Weighted clusters for the spin-1/2 J–Q model on the bilayer triangular lattice, J = (1, 1), Q = 2

Spins 1/2 sit on the infinite bilayer triangular lattice. Its 2D cell has two sites (A1, A2), and A1(1,0) is A1 shifted by (1,0) cells. Each cell's seven bonds form two symmetry classes:
class 1, J₁ = 1: A1–A1(1,0), A1–A1(0,1), A1–A1(1,−1), A2–A2(1,0), A2–A2(0,1), A2–A2(1,−1) (in a layer, making separate nets)
class 2, J₂ = 1: A1–A2 (rungs, making dimers)
H = Σ J Sᵢ·Sⱼ − Q Σ R counts each bond once, with Q = 2 and ħ = 1. Each cell has a term R on the rings A1–A1(0,1)–A2(0,1)–A2, A1–A1(1,−1)–A2(1,−1)–A2 and A1–A1(1,0)–A2(1,0)–A2. On a ring 1–2–3–4, R = Π₁₂Π₃₄ + Π₁₄Π₂₃, with the singlet projector Πᵢⱼ = 1/4 − Sᵢ·Sⱼ. Bound the ground-state energy per site, e.

Bounds are rounded outwards (lower ones down, upper ones up). Gaps and percentages come from the printed numbers.

Let c₁, c₂ be the means of ⟨S·S⟩ over each class and r that of ⟨R⟩ over the rings. Then e = 3c₁ + 0.5 c₂ − 3r. One bond has S·S = −3/4, 1/4 at total spin 0, 1, with levels −0.75, 0.25. R lies between 0 and 3/2. Term by term, e ≥ −(7/2) × 0.75 − (3/2) × 3 = −7.1250.

Any state bounds e from above. These repeat a unit along the given cell vectors, perhaps with commuting or disjoint gates on top, so that interval arithmetic can evaluate them on the infinite lattice.
optimized unit | repeated by | e ≤
six unentangled spins | (1,1) (1,−2) | −1.6718
one 16-site cluster | (3,−2) (1,2) | −4.2158
one 16-site cluster joined by two 4-site and two 3-site gates | (3,−2) (1,2) | −4.2158

For Anderson's cluster bound, spread one cell's total couplings, 6 for c₁, 1 for c₂ and −6 for r, over the matching terms in a cluster, to make an operator W. Averaged over its symmetry copies, ⟨W⟩ = 2e in the ground state, so e ≥ λ/2 for its lowest eigenvalue λ. The weights can be tuned, and other terms added with weights that cancel over equivalent places, since neither changes that average. These are six of 42 clusters tried with tuned weights, each the best trade-off of bound and simplicity in its size range, except V, picked as a weaker contrast:
I, a class-1 bond with four of its ten neighbours: A1, A1(1,0), A1(0,1), A1(1,−1), A2, A2(1,0)
II, a square with four of its 16 neighbours: A1, A2, A2(1,0), A1(1,0), A1(0,1), A1(1,−1), A1(0,−1), A1(−1,1)
III, A1 with its seven neighbours and three further sites: A1, A1(−1,0), A1(0,−1), A1(−1,1), A1(1,0), A1(0,1), A1(1,−1), A2, A2(−1,0), A2(0,−1), A2(−1,1)
IV, A1 with its seven neighbours and four further sites: A1, A1(−1,0), A1(0,−1), A1(−1,1), A1(1,0), A1(0,1), A1(1,−1), A2, A2(0,−1), A2(−1,1), A2(0,1), A2(1,−1)
V, A1 with six of its seven neighbours and six further sites: A1, A1(1,0), A1(−1,0), A1(0,1), A1(0,−1), A1(1,−1), A1(−1,1), A2(1,0), A2(−1,0), A2(0,1), A2(0,−1), A2(1,−1), A2(−1,1)
VI, a class-2 bond with its twelve neighbours: A1, A2, A1(1,0), A1(−1,0), A1(0,1), A1(0,−1), A2(1,0), A2(−1,0), A2(0,1), A2(0,−1), A1(1,−1), A1(−1,1), A2(1,−1), A2(−1,1)

The table has certified lower bounds on e, with the number of free weights in brackets. The gap is from a row's best bound to the best trial state's energy, relative to 3.8408, that state's depth below the infinite-temperature energy −0.375.
cluster | sites | bonds by class | equal weights | tuned weights | added pair terms | added four-site terms | gap | seconds
I | 6 | 6+2 | −5.2758 | −4.5628 (2) | −4.5610 (3) | −4.5134 (4) | 7.7% | 0.1
II | 8 | 10+2 | −5.5076 | −4.3911 (6) | −4.3695 (12) | −4.3553 (57) | 3.6% | 0.4
III | 11 | 17+4 | −4.5864 | −4.3030 (13) | −4.2894 (29) | not run | 1.9% | 1
IV | 12 | 18+5 | −4.4559 | −4.2997 (7) | −4.2892 (16) | not run | 1.9% | 1
V | 13 | 18+6 | −4.6029 | −4.4532 (2) | −4.4451 (5) | −4.4261 (75) | 5.5% | 8
VI | 14 | 24+7 | −4.4103 | −4.2891 (3) | −4.2890 (4) | not run | 1.9% | 2
On VI, tuned weights close 62% of the gap from −4.4103 and added pair terms 0.051%. The 12 sites of IV beat the 13 of V by 0.1369.

Number the sites of VI from 1 to 14. Each row's terms share its weight evenly.
for | terms | equal weight | mean in a ground state of that W | tuned weight
c₁ | 1–3, 1–4, 1–5, 1–6, 1–11, 1–12, 2–7, 2–8, 2–9, 2–10, 2–13, 2–14 | 3 | −0.059 | 4.6
c₁ | 3–5, 3–11, 4–6, 4–12, 5–12, 6–11, 7–9, 7–13, 8–10, 8–14, 9–14, 10–13 | 3 | −0.124 | 1.4
c₂ | 1–2 | 1/7 | −0.713 | 6.8
c₂ | 3–7, 4–8, 5–9, 6–10, 11–13, 12–14 | 6/7 | −0.705 | −5.8
r | 1–3–7–2, 1–5–9–2, 1–11–13–2, 4–1–2–8, 6–1–2–10, 12–1–2–14 | −3 | 1.228 | −6.7
r | 4–6–10–8, 4–12–14–8, 5–3–7–9, 6–11–13–10, 11–3–7–13, 12–5–9–14 | −3 | 1.294 | 0.7
Equal weights let r be 1.228 on 1–3–7–2 but 1.294 on the equivalent 4–6–10–8. Tuning gives these two terms the weights −1.1 and 0.12, and both means become 1.253 in a mixture of the tuned W's lowest states. For total Sᶻ = 0, 1, 2, 3, 4, W's lowest levels are −8.5782, −8.5085, −8.3782, −8.1053, −7.5957, and no other sector goes below the least of them. With these rounded weights, interval Cholesky factorization proves W ≥ −8.5782, so e ≥ −4.2891.

The best lower bound is the table's entry for VI with added pair terms, whose certificate isn't printed. So −4.2890 ≤ e ≤ −4.2158, which is 2.5440 to 2.6172 below the unentangled state's −1.6718. Diagonalizing 18 sites with periods (3,0) (0,3) gives an uncertified −4.2754.
uncertified mean | optimum of cluster VI | best trial state | difference × coefficient in e
c₁ | −0.0558 | −0.0295 | 0.0789
c₂ | −0.7268 | −0.7375 | −0.0054
r | 1.2528 | 1.2529 | −0.0003
The last column adds up to 0.0732, which is cluster VI's gap.

Retuning cluster IV, without added terms, at other values of Q gives these bounds, beside its uncertified means:
Q | e ≥ | c₁ | c₂ | r
0.5 | −1.5283 | −0.11 | −0.66 | 1.16
1 | −2.4318 | −0.08 | −0.70 | 1.23
1.5 | −3.3613 | −0.07 | −0.72 | 1.25
2.5 | −5.2421 | −0.05 | −0.73 | 1.26
3 | −6.1868 | −0.05 | −0.73 | 1.26
4 | −8.0797 | −0.04 | −0.73 | 1.26
Used as a trial state at another Q, the original ground state has energy e + (−1.5 r)(Q − 2), which can't be below that row's bound. Since e ≤ −4.2158, Q = 4 gives r ≤ (−8.0797 + 4.2158)/(−3) ≤ 1.288 and Q = 0.5 gives r ≥ (−1.5283 + 4.2158)/2.25 ≥ 1.194.